Foreseeing from small pieces where a 2-RDM bound needs help: 8 electrons in 7 orbitals of the anion [CH-]=C=O

The anion C₂HO⁻ (SMILES [CH-]=C=O, with its heavy atoms numbered from the left). It lies in the xy plane. Bond lengths in Å: C1–C2 1.22; C2–O 1.24. We keep 8 electrons in 7 localized RHF/def2-SVP orbitals, and freeze the other 14. Filled in the mean field: 1 = σ(C2–O), 2 = p(O), 3 = πz(C1–C2), 4 = π(C1–C2). Empty: 5 = π*(C1–C2), 6 = πz*(C1–C2), 7 = σ*(C2–O).

H = Σ h_pq E_pq + ½ Σ (pq|rs)(E_pq E_rs − δ_qr E_ps), where E_pq = a_p†a_q + b_p†b_q, and a and b annihilate up and down electrons. Our bounds are for this finite model, defined by these rounded integrals, with h_pq = h_qp, (pq|rs) = (qp|rs) = (rs|pq) and all others zero. Repulsion integrals under 8 were replaced by their mean field. All energies are in millihartree.
h11 = −4363, h22 = −3209, h33 = −2681, h44 = −2640, h55 = −2658, h66 = −2659, h77 = −2846, h12 = −16, h14 = −29, h15 = 9, h17 = 136, h24 = −165, h25 = −50, h36 = 310, h45 = 306, h47 = 20, h57 = −65
(11|11) = 888, (11|22) = 647, (11|33) = 342, (11|44) = 329, (11|55) = 479, (11|66) = 469, (11|77) = 773, (22|22) = 679, (22|33) = 270, (22|44) = 268, (22|55) = 396, (22|66) = 369, (22|77) = 602, (33|33) = 474, (33|44) = 432, (33|55) = 422, (33|66) = 456, (33|77) = 356, (44|44) = 476, (44|55) = 447, (44|66) = 421, (44|77) = 343, (55|55) = 507, (55|66) = 467, (55|77) = 486, (66|66) = 504, (66|77) = 476, (77|77) = 733
(12|12) = 76, (13|13) = 9, (14|14) = 8, (15|15) = 22, (16|16) = 22, (17|17) = 178, (24|24) = 11, (25|25) = 75, (27|27) = 34, (34|34) = 21, (35|35) = 12, (36|36) = 116, (37|37) = 12, (45|45) = 115, (46|46) = 15, (47|47) = 11, (56|56) = 19, (57|57) = 40, (67|67) = 39
(11|14) = 8, (11|15) = −9, (11|17) = −91, (11|24) = 36, (11|25) = 56, (11|36) = −120, (11|45) = −116, (11|47) = −10, (22|14) = 8, (22|17) = −134, (22|24) = 11, (22|25) = 124, (22|36) = −72, (22|45) = −76, (33|17) = 56, (33|25) = −50, (33|36) = 17, (33|45) = 13, (44|17) = 52, (44|25) = −59, (44|36) = 23, (44|45) = 32, (55|17) = 45, (55|24) = 19, (55|25) = −34, (55|36) = −39, (55|45) = −43, (66|17) = 47, (66|24) = 14, (66|25) = −30, (66|36) = −38, (66|45) = −31, (77|17) = −68, (77|24) = 32, (77|25) = 48, (77|36) = −117, (77|45) = −114
(12|14) = 13, (12|27) = −26, (12|47) = 14, (12|57) = −40, (13|16) = −12, (13|37) = 10, (13|67) = −17, (14|15) = −11, (14|47) = 8, (14|57) = −15, (15|27) = −20, (15|47) = −12, (15|57) = 19, (16|37) = −13, (16|67) = 20, (17|24) = 17, (17|25) = −86, (17|36) = −25, (17|45) = −22, (24|25) = −9, (24|36) = −25, (24|45) = −32, (34|56) = 15, (35|46) = 12, (36|45) = 91, (37|67) = −20, (47|57) = −18

We want to raise a lower bound on the energy E of the lowest singlet. In a large molecule, trying every condition would be too slow. Can small pieces of it, as in the method of increments, tell us which to add? The variational 2-RDM (two-electron reduced density matrix) lower bound, or bootstrap, is a semidefinite program. Its unknowns are the one- and two-body moments (expectation values), and it minimizes ⟨H⟩ under conditions that the true state meets. The moments that it finds, the minimizer, need not be those of any state. They can be taken real, and averaged over spin rotations and the changes of orbitals' signs that leave H unchanged. We start with the sum rules ⟨N⟩ = 8, ⟨E_pq N⟩ = 8⟨E_pq⟩ and ⟨S²⟩ = 0, and with ⟨O†O⟩ ≥ 0 for every O that removes two electrons (the P condition), adds two (Q) or moves one (G). At each step we try several further conditions, and keep the cheapest that gains at least nine tenths as much as the best.

For orbital 1, say, α1 = a1†a1, β1 = b1†b1, α1′ = 1 − α1, n1 = E11, m1 = 2 − n1, S1 is its spin, and z1, s1 and d1 project on zero, single and double occupation. A configuration lists the number of electrons in each orbital. The upper bound comes from a truncated configuration-interaction (CI) trial state, here multireference CISD (up to two electrons moved from 2222000, 2211110 or 2202020), at −14440.321. Its main configurations, with their weights rounded down, are 2222000 94.8%, 2211110 1.5%, 2202020 1.0%, 2220200 0.98%, 1122101 0.43%, 0222002 0.31%. We build several such states with the help of full CI, which is affordable here, and pick one with a small error. Full CI also guides the search, by showing how much is left to gain. Numbers are computed in floating point unless they are called proved. Proved bounds are rounded outwards. Unproved energies and gains can be off by 1 in their last digit, as we round them so that they add up. Working uses the printed numbers, an expectation value given without working uses the unrounded moments, and a 0 may be a small number rounded.

We group each empty orbital with the filled one with which it has the largest exchange integral (pq|pq), which gives {1,7}, {2}, {3,6} and {4,5}. A piece is a few of these groups, with the other orbitals frozen at their mean-field occupations. P, Q and G are exact for two electrons or two holes, so the error starts with pairs of groups. We compare them with the lowest singlet of each such piece that has two to four empty orbitals.
piece | filled orbitals | largest integral that excites both | gap
{1,3,6,7} | σ(C2–O) and πz(C1–C2) | (17|36) = −25 | 1.064
{1,4,5,7} | σ(C2–O) and π(C1–C2) | (17|45) = −22 | 0.994
{3,4,5,6} | πz(C1–C2) and π(C1–C2) | (36|45) = 91 | 1.048
If these errors simply added, the whole bound's would be 3.106.

Step 1. P, Q and G give −14447.916, which leaves a gap of 7.595. We show a few of the moments, rounded, in units of 10⁻⁴. We mostly pick ones that differ a lot from the trial state's, or that a test below depends on.
moment | meaning | trial state | minimizer
d7 | σ*(C2–O) doubly occupied | 37 | 59
m1n6 | holes in σ(C2–O) times electrons in πz*(C1–C2) | 12 | 185
m2n6 | holes in p(O) times electrons in πz*(C1–C2) | 9 | 185
m3n6 | holes in πz(C1–C2) times electrons in πz*(C1–C2) | 621 | 780
m4n6 | holes in π(C1–C2) times electrons in πz*(C1–C2) | 195 | 295
S2·S7 | spin correlation of p(O) and σ*(C2–O) | 9 | 18
E54² | a pair from π(C1–C2) to π*(C1–C2) | −1967 | −2263
Against the trial state, the minimizer changes the terms of H that move no electrons by +9.73. Among the others, it saves most on moving a pair from π(C1–C2) to π*(C1–C2) (−3.41), then a pair from πz(C1–C2) to πz*(C1–C2) (−2.62), then a pair from σ(C2–O) to σ*(C2–O) (−2.62).
With K = n5 + n6 + n7 electrons excited, ⟨K(K − 1)⟩/⟨K⟩ would be 1 for double excitations alone. It is 1.05 in the trial state and 1.81 in the minimizer, whose excitations come in larger bunches.

To find the numbered tests, we scan thousands of simple inequalities at the minimizer, and pick a few that it breaks, favouring short ones with a large estimated gain.

(1) The spin of p(O) can couple to σ*(C2–O) only while that holds one electron, and S2·S7 is −¾ in a singlet and ¼ in a triplet. So S2·S7 ≤ ¼ s7.
⟨¼ s7 − S2·S7⟩ = ¼(43) − 18 = −7.25, which is impossible. The trial state gives 4.1.

(2) X = α3′ + α4′ − α6 takes integer values, so X(X − 1) ≥ 0.
⟨½X(X − 1)⟩ = ⟨α6 + α3′α4′ − α3′α6 − α4′α6⟩ = 249 + 31 − 229 − 67 = −16, which is impossible. The trial state gives 1.5.

Erdahl's T1 condition is ⟨O†O + OO†⟩ ≥ 0 for any sum O of products of three annihilators. The three-body terms cancel. T2 is like T1, but for products of a creator followed by two annihilators. Braces limit O to some orbitals. Doublet or quartet limits O to that spin.
A condition's cost is its number of Lagrange multipliers: one for an equation or inequality, and r(r + 1)/2 for each spin block with r rows, which makes 3724 for P, Q and G. Its gain is the rise in the bound when we add it and solve again. Its gain in its piece is defined in the same way, for the piece made of its own orbitals, with the conditions kept so far that lie there.
condition | cost | gain in its piece | gain
T1 on {1,3,6,7} | 220 | 1.052 | 0.551
T1 on {1,4,5,7} | 220 | 0.984 | 0.079
T1 on {3,4,5,6} | 220 | 0.211 | 0.497
quartet T2 on {1,3,6,7} | 300 | 1.052 | 0.955
quartet T2 on {1,4,5,7} | 300 | 0.984 | 0.386
quartet T2 on {3,4,5,6} | 300 | 0.211 | 0.773
We keep quartet T2 on {1,3,6,7}, and the gap falls to 6.640.

Step 2.
moment | meaning | trial state | minimizer
m2m3 | holes in p(O) times holes in πz(C1–C2) | 9 | 159
m2n6 | holes in p(O) times electrons in πz*(C1–C2) | 9 | 206
m3n6 | holes in πz(C1–C2) times electrons in πz*(C1–C2) | 621 | 760
n5n6 | electrons in π*(C1–C2) times electrons in πz*(C1–C2) | 194 | 415
E54² | a pair from π(C1–C2) to π*(C1–C2) | −1967 | −2258
⟨K(K − 1)⟩/⟨K⟩ is 1.66, against 1.05 in the trial state.

The negative eigenvalues of the whole T1 matrix, over spin orbitals, add up to −1154 in those units, with most weight on products of the orbitals 346 (9%), 257 (8%), 455 (7%) and 127 (7%). Those of T2 add up to −6768, led by 5†36 (4%), 6†45 (2%), 2†45 (2%) and 3†26 (2%).

(3) This tests the amplitude for moving two electrons from π(C1–C2) and π*(C1–C2) to πz(C1–C2) and πz*(C1–C2) with the T2 operators u = a5†a3a6, v = b5†a3b6 and w = b6†b4a6, writing (u,v) for ⟨u†v + vu†⟩.
(u,u) = ⟨α3α5′α6 + α3′α5α6′⟩ = ⟨α6 + α3′α5 − α3′α6 − α5α6⟩ = 246 + 65 − 224 − 91 = −4, which is already impossible
(v,v) = ⟨α3β5′β6 + α3′β5β6′⟩ = ⟨β6 + α3′β5 − α3′β6 − β5β6⟩ = 246 + 85 − 156 − 91 = 84
(w,w) = ⟨β4α6β6′ + β4′α6′β6⟩ = ⟨α6 − β4′α6 + β4′β6 − α6β6⟩ = 246 − 75 + 65 − 161 = 75
(u,v) = ⟨a5†b6†b5a6⟩ = 26
(u,w) = ⟨a3†b6†b4a5⟩ = −43
(v,w) = 0
For O = 3u − v + w, (O,O) = 9(−4) + 84 + 75 − 6(26) + 6(−43) − 2(0) = −291, which is impossible. The trial state gives 45.

(4) X = α3′ + β3′ + α5 − α6 − β6 takes integer values, so X(X − 1) ≥ 0.
⟨½X(X − 1)⟩ = ⟨α6 + β6 + α3′β3′ + α3′α5 + β3′α5 − α3′α6 − β3′α6 − α3′β6 − β3′β6 − α5α6 − α5β6 + α6β6⟩ = 246 + 246 + 140 + 65 + 85 − 224 − 156 − 156 − 224 − 91 − 117 + 161 = −25, which is impossible. The trial state gives 13.5.

T2′ extends T2 by letting each of its two squares add its own single annihilators, on any of the same orbitals, to O. We can ask that a few orbitals have a positive reduced density matrix, with only the electron numbers and spins that the other orbitals can complete. Its higher moments are new unknowns, shared with any other condition on those orbitals.
condition | cost | gain in its piece | gain
T1 on {1,4,5,7} | 220 | 0.984 | 0.070
T1 on {3,4,5,6} | 220 | 0.211 | 0.417
quartet T2 on {1,4,5,7} | 300 | 0.984 | 0.317
quartet T2 on {3,4,5,6} | 300 | 0.211 | 0.684
T1 on {1,2,3,6,7} | 875 | 0.004 | 0.471
density matrix of {3,4,5,6} | 902 | 1.048 | 1.806
quartet T2 on {1,2,3,6,7} | 1275 | 0.004 | 0.399
T2′ on {1,3,6,7} | 2928 | 0.012 | 0.260
We keep the density matrix of {3,4,5,6}, and the gap falls to 4.834.

Step 3.
moment | meaning | trial state | minimizer
n5 | electrons in π*(C1–C2) | 496 | 565
m1n7 | holes in σ(C2–O) times electrons in σ*(C2–O) | 184 | 229
n5n7 | electrons in π*(C1–C2) times electrons in σ*(C2–O) | 50 | 113
n6n7 | electrons in πz*(C1–C2) times electrons in σ*(C2–O) | 10 | 95
E63E54 | electrons from πz(C1–C2) to πz*(C1–C2) and from π(C1–C2) to π*(C1–C2) | −2434 | −2532
⟨K(K − 1)⟩/⟨K⟩ is 1.33, against 1.05 in the trial state.

(5) This tests the amplitude for moving an electron from π*(C1–C2) to σ*(C2–O) with the T2 operators u = b5†a1a7, v = b7†a2a7 and w = b5†a1a5.
(u,u) = ⟨α1β5′α7 + α1′β5α7′⟩ = ⟨α7 + α1′β5 − α1′α7 − β5α7⟩ = 79 + 22 − 67 − 37 = −3, which is already impossible
(v,v) = ⟨α2α7β7′ + α2′α7′β7⟩ = ⟨α7 − α2′α7 + α2′β7 − α7β7⟩ = 79 − 21 + 32 − 51 = 39
(w,w) = ⟨α1α5β5′ + α1′α5′β5⟩ = ⟨α5 − α1′α5 + α1′β5 − α5β5⟩ = 282 − 14 + 22 − 152 = 138
(u,v) = ⟨−a1†b7†b5a2⟩ = −13
(u,w) = ⟨a7†a5 − a7†a5α1′ − a7†a5β5⟩ = 42 − 2 − 10 = 30
(v,w) = 0
For O = 6u + 2v − w, (O,O) = 36(−3) + 4(39) + 138 + 24(−13) − 12(30) − 4(0) = −486, which is impossible. The trial state gives 150.

From here on, if no candidate gains much, we also try T2′ on one or two pieces of three groups, which we pick by an estimate on the whole molecule.
condition | cost | gain in its piece | gain
T1 on {1,3,6,7} | 220 | 0.000 | 0.050
quartet T2 on {1,4,5,7} | 300 | 0.984 | 0.384
quartet T2 on {3,4,5,6} | 300 | 0.000 | 0.000
T1 on {1,2,4,5,7} | 875 | 0.839 | 0.993
quartet T2 on {1,2,3,6,7} | 1275 | 0.004 | 0.263
The last addition has cut the gain of quartet T2 on {3,4,5,6} from 0.684 to 0.000. We keep T1 on {1,2,4,5,7}, and the gap falls to 3.841.

Step 4. The unit is now 10⁻⁵.
moment | meaning | trial state | minimizer
z1 | σ(C2–O) empty | 340 | 387
m3n7 | holes in πz(C1–C2) times electrons in σ*(C2–O) | 108 | 860
n6n7 | electrons in πz*(C1–C2) times electrons in σ*(C2–O) | 102 | 730
E31E76 | electrons from σ(C2–O) to πz(C1–C2) and from πz*(C1–C2) to σ*(C2–O) | 737 | 1218
E63E54 | electrons from πz(C1–C2) to πz*(C1–C2) and from π(C1–C2) to π*(C1–C2) | −24340 | −25210
Against the trial state, the minimizer changes the terms of H that move no electrons by +7.89. Among the others, it saves most on moving two electrons from πz(C1–C2) and π(C1–C2) to π*(C1–C2) and πz*(C1–C2) (−1.68), then two electrons from σ(C2–O) and p(O) to π*(C1–C2) and σ*(C2–O) (−1.66), then a pair from p(O) to π*(C1–C2) (−1.03).
⟨K(K − 1)⟩/⟨K⟩ is 1.30, against 1.05 in the trial state.

The negative eigenvalues of T1 add up to −3782, led by 137 (9%), 356 (7%), 367 (6%) and 366 (4%). Those of T2 add up to −19179, led by 6†36 (3%), 6†17 (3%), 3†36 (2%) and 5†37 (2%).

(6) This tests the amplitude for moving two electrons from σ(C2–O) and πz*(C1–C2) to πz(C1–C2) and σ*(C2–O) with the T2 operators u = b1†a1a7, v = b2†a2a7 and w = b3†a1a6.
(u,u) = ⟨α1β1′α7 + α1′β1α7′⟩ = ⟨α1′ − α1′β1′ − α1′α7 + β1′α7⟩ = 671 − 387 − 647 + 438 = 75
(v,v) = ⟨α2β2′α7 + α2′β2α7′⟩ = ⟨α2′ − α2′β2′ − α2′α7 + β2′α7⟩ = 738 − 386 − 181 + 258 = 429
(w,w) = ⟨α1β3′α6 + α1′β3α6′⟩ = ⟨α1′ − α1′β3′ − α1′α6 + β3′α6⟩ = 671 − 121 − 158 + 1235 = 1627
(u,v) = ⟨−a1†b2†b1a2⟩ = −147
(u,w) = ⟨−a7†b3†b1a6⟩ = −307
(v,w) = 0
For O = 6u + 2v + w, (O,O) = 36(75) + 4(429) + 1627 + 24(−147) + 12(−307) + 4(0) = −1169, which is impossible. The trial state gives 1117.

condition | cost | gain in its piece | gain
T1 on {1,3,6,7} | 220 | 0.000 | 0.061
quartet T2 on {1,4,5,7} | 300 | 0.984 | 0.037
T1 on {2,3,4,5,6} | 875 | 0.022 | 0.096
T2′ on {1,4,5,7} | 2928 | 0.994 | 0.185
T2′ on {3,4,5,6} | 2928 | 0.000 | 0.000
quartet T2 on {1,3,4,5,6,7} | 4095 | 1.175 | 0.652
T2′ on {1,2,3,6,7} | 10455 | 0.025 | 0.534
We keep quartet T2 on {1,3,4,5,6,7}, and the gap falls to 3.189.

Step 5. The unit is now 10⁻⁴.
moment | meaning | trial state | minimizer
n5 | electrons in π*(C1–C2) | 496 | 546
m2m3 | holes in p(O) times holes in πz(C1–C2) | 9 | 54
m3n7 | holes in πz(C1–C2) times electrons in σ*(C2–O) | 11 | 55
E51E72 | electrons from σ(C2–O) to π*(C1–C2) and from p(O) to σ*(C2–O) | −271 | −201
E63E54 | electrons from πz(C1–C2) to πz*(C1–C2) and from π(C1–C2) to π*(C1–C2) | −2434 | −2518
⟨K(K − 1)⟩/⟨K⟩ is 1.25, against 1.05 in the trial state.

condition | cost | gain in its piece | gain
quartet T2 on {1,4,5,7} | 300 | 0.984 | 0.000
quartet T2 on {3,4,5,6} | 300 | 0.000 | 0.000
T1 on {1,2,3,6,7} | 875 | 0.004 | 0.043
density matrix of {1,3,6,7} | 902 | 0.012 | 0.131
quartet T2 on {2,3,4,5,6} | 1275 | 0.079 | 0.059
T2′ on {1,2,3,6,7} | 10455 | 0.025 | 0.097
T2′ on {1,2,4,5,7} | 10455 | 0.282 | 0.418
We keep T2′ on {1,2,4,5,7}, and the gap falls to 2.771.

Step 6.
moment | meaning | trial state | minimizer
m2 | holes in p(O) | 116 | 146
n5 | electrons in π*(C1–C2) | 496 | 549
n6n7 | electrons in πz*(C1–C2) times electrons in σ*(C2–O) | 10 | 49
E63E54 | electrons from πz(C1–C2) to πz*(C1–C2) and from π(C1–C2) to π*(C1–C2) | −2434 | −2507
E71E52 | electrons from σ(C2–O) to σ*(C2–O) and from p(O) to π*(C1–C2) | 1250 | 1315

The negative eigenvalues of T1 add up to −87, led by 366 (11%), 356 (9%), 157 (7%) and 336 (7%). Those of T2 add up to −533, led by 6†36 (5%), 3†36 (4%), 3†46 (3%) and 5†36 (3%).

condition | cost | gain in its piece | gain
T1 on {3,4,5,6} | 220 | 0.000 | 0.000
quartet T2 on {1,4,5,7} | 300 | 0.984 | 0.000
T1 on {2,3,4,5,6} | 875 | 0.022 | 0.024
density matrix of {1,3,6,7} | 902 | 0.012 | 0.173
T2′ on {1,2,3,6,7} | 10455 | 0.025 | 0.130
T2′ on {2,3,4,5,6} | 10455 | 0.402 | 0.305
T2′ on {1,3,4,5,6,7} | 30201 | 0.456 | 0.456
We keep T2′ on {1,3,4,5,6,7}, and the gap falls to 2.315.

At three of the six steps, a condition with the largest gain in its piece also gained most in the whole. But at one of those steps it shared that largest gain with one that did worse in the whole. These six additions cost 46828. Leaving out each addition in turn would lose 0.000, 0.063, 0.000, 0.000, 0.304 and 0.456. So quartet T2 on {1,3,4,5,6,7}, for one, could now be dropped. For comparison, P, Q and G would leave 3.078 with all of T1 at a cost of 6958, or 1.172 with all of T2′ at a cost of 74781.

For the conditions that we kept, the Lagrange multipliers write H as a constant plus terms with nonnegative expectation values (a sum-of-squares certificate, too long to print). Rounding them and the trial state, checking in exact arithmetic and rounding the result outwards proves −14442.637 ≤ E ≤ −14440.321.
Evaluating the certificate in the trial state shows where the remaining gap is, rounded so as to add up: 0.025 in P, 0.270 in Q, 1.070 in G, 0.051 in the density matrix of {3,4,5,6}, 0.010 in T1 on {1,2,4,5,7}, 0.399 in T2′ on {1,2,4,5,7} and 0.490 in T2′ on {1,3,4,5,6,7}. The other conditions have under 0.001 each. Full CI gives −14441.090, so 0.769 of the gap is the trial state's own error.